Two-orbital bosons with pair exchange on the body-centred cubic lattice at filling 1/2

Each site of the infinite body-centred cubic lattice holds any number of bosons a and b, with n = n_a + n_b. A site has 8 neighbours.
H = −Σ_⟨ij⟩ K_ij + Σ u_i, with K_ij = a_i†a_j + b_i†b_j + h.c. and u = 24n(n − 1) − 4(a†² + b†²)(a² + b²).
Bound e, the lowest energy per site at mean density ⟨n⟩ = 1/2.

Bounds and percentage ranges are rounded outwards (lower ends down, upper ends up). Gaps and other percentages come from the printed numbers.

Anderson's bound writes H as a sum of overlapping cluster Hamiltonians h, each at least its lowest level. Single bonds need no chemical potential here. Each h conserves N = Σ n, so small N can be diagonalized (levels at or near the minimum are rounded down, to certified floors). For the tail of large N, h is bounded by a sum of one-site floors, since ±K_ij ≤ n_i + n_j, and (a†² + b†²)(a² + b²) ≤ n² gives u ≥ −24n + 20n².
A bond has h = −K₁₂ + (1/8)(u₁ + u₂). On |b, b⟩, |a, b⟩, |a, a⟩, |b², 0⟩, |ab, 0⟩, |a², 0⟩ (symmetrized) it is [0, 0, 0, −2, 0, 0; 0, 0, 0, 0, −2, 0; 0, 0, 0, 0, 0, −2; −2, 0, 0, 5, 0, −1; 0, −2, 0, 0, 6, 0; 0, 0, −2, −1, 0, 5]. For N = 0…2 the lowest levels are 0, −1.0001, −0.828. For whole n the floor is 2.5n² − 4n ≥ 3n − 4.5 on each end, so h ≥ 3N − 9, which is at least 0 from N = 3 on. So e ≥ 4 × (−1.0001) ≥ −4.001.

For the star of bonds around a site, let h be 0.52u + 0.97n at the centre, plus the mean of 0.48u + 0.84n − 4K over its 8 neighbours. For N = 0…7 the lowest levels are 0, −0.941, −1.417, −1.675, −1.807, −1.8069, −1.693, −1.435, and none is below −0.998 from there to N = 13. For whole n the floor is 10.4n² − 15.51n ≥ 1.8n − 6.91 on the centre and 1.2n² − 1.835n ≥ 1.8n − 2.47 on each of 8 tips, so h ≥ 1.8N − 26.67, which is at least −1.47 from N = 14 on. The stars add up to H with u replaced by u + 1.81n, so e ≥ −0.905 − 1.807 ≥ −2.712.

Trial states bound e from above. The best Gutzwiller product of one-site states that was found has probabilities P(0), P(1), … ≈ 0.511, 0.478, 0.011, <0.001, … with a condensate amplitude of 0.60. From its unrounded amplitudes, on-site energy 0.412 and hopping −2.842 give e ≤ −2.430. Products of clusters of 2 sites, holding 1/8 of the bonds, give −2.438. Those of 3 sites, holding 1/6 of the bonds, give −2.441.

In the table, a cluster's bonds first have equal weights within a class, each with its share of its ends. Then each u, n and bond gets its own weight. The chemical potential is optimized for every entry. Sectors up to the listed N are certified one by one, on symmetric states, which hold the lowest level by Perron–Frobenius. Gaps from the reweighted bounds to −2.441 are relative to T = 2.85, the size of the hopping energy in the cluster product.
clusters | sites | N ≤ | states in the largest sector | e ≥ (equal) | e ≥ (reweighted) | gap | seconds
bonds | 2 | 18 | 670 | −4.001 | −4.001 | 55% | 0.2
pairs of adjacent bonds | 3 | 5 | 136 | −3.225 | −3.224 | 27% | 0.08
4-rings | 4, 4 | 6 | 269 | −3.208 | −3.208 | 27% | 0.2
stars | 9 | 13 | 59216 | −2.714 | −2.712 | 9.5% | 30

For the stars, leaving the weights of n or of u unoptimized gives −2.713 or −2.713. With all weights free, also making equivalent sites agree on every P(n) up to n = 4 adds nothing visible. At the reweighted optimum (−2.712) the 9-site cluster has N = 4 and 5 with weights 0.50 and 0.50, and P(n) ≈ 0.511, 0.479, 0.010, <0.001, … on a site of degree 8, against 0.511, 0.478, 0.011, <0.001, … in the cluster product. Thus −2.712 ≤ e ≤ −2.441, and the Gutzwiller bound is too high by 0.38% to 9.9% of T.

With the hopping scaled by s, using reweighted 4-rings:
s | e ≥ | Gutzwiller e ≤
1/4 | −0.737 | −0.526
1/2 | −1.524 | −1.107
3/4 | −2.350 | −1.743
5/4 | −4.091 | −3.162
3/2 | −4.992 | −3.933
2 | −6.838 | −5.565
As e is concave in s, the true hopping energy at s = 1 is at least (−6.838 + 2.441)/1 = −4.397 and at most (−2.441 + 0.737)/0.75 = −2.272.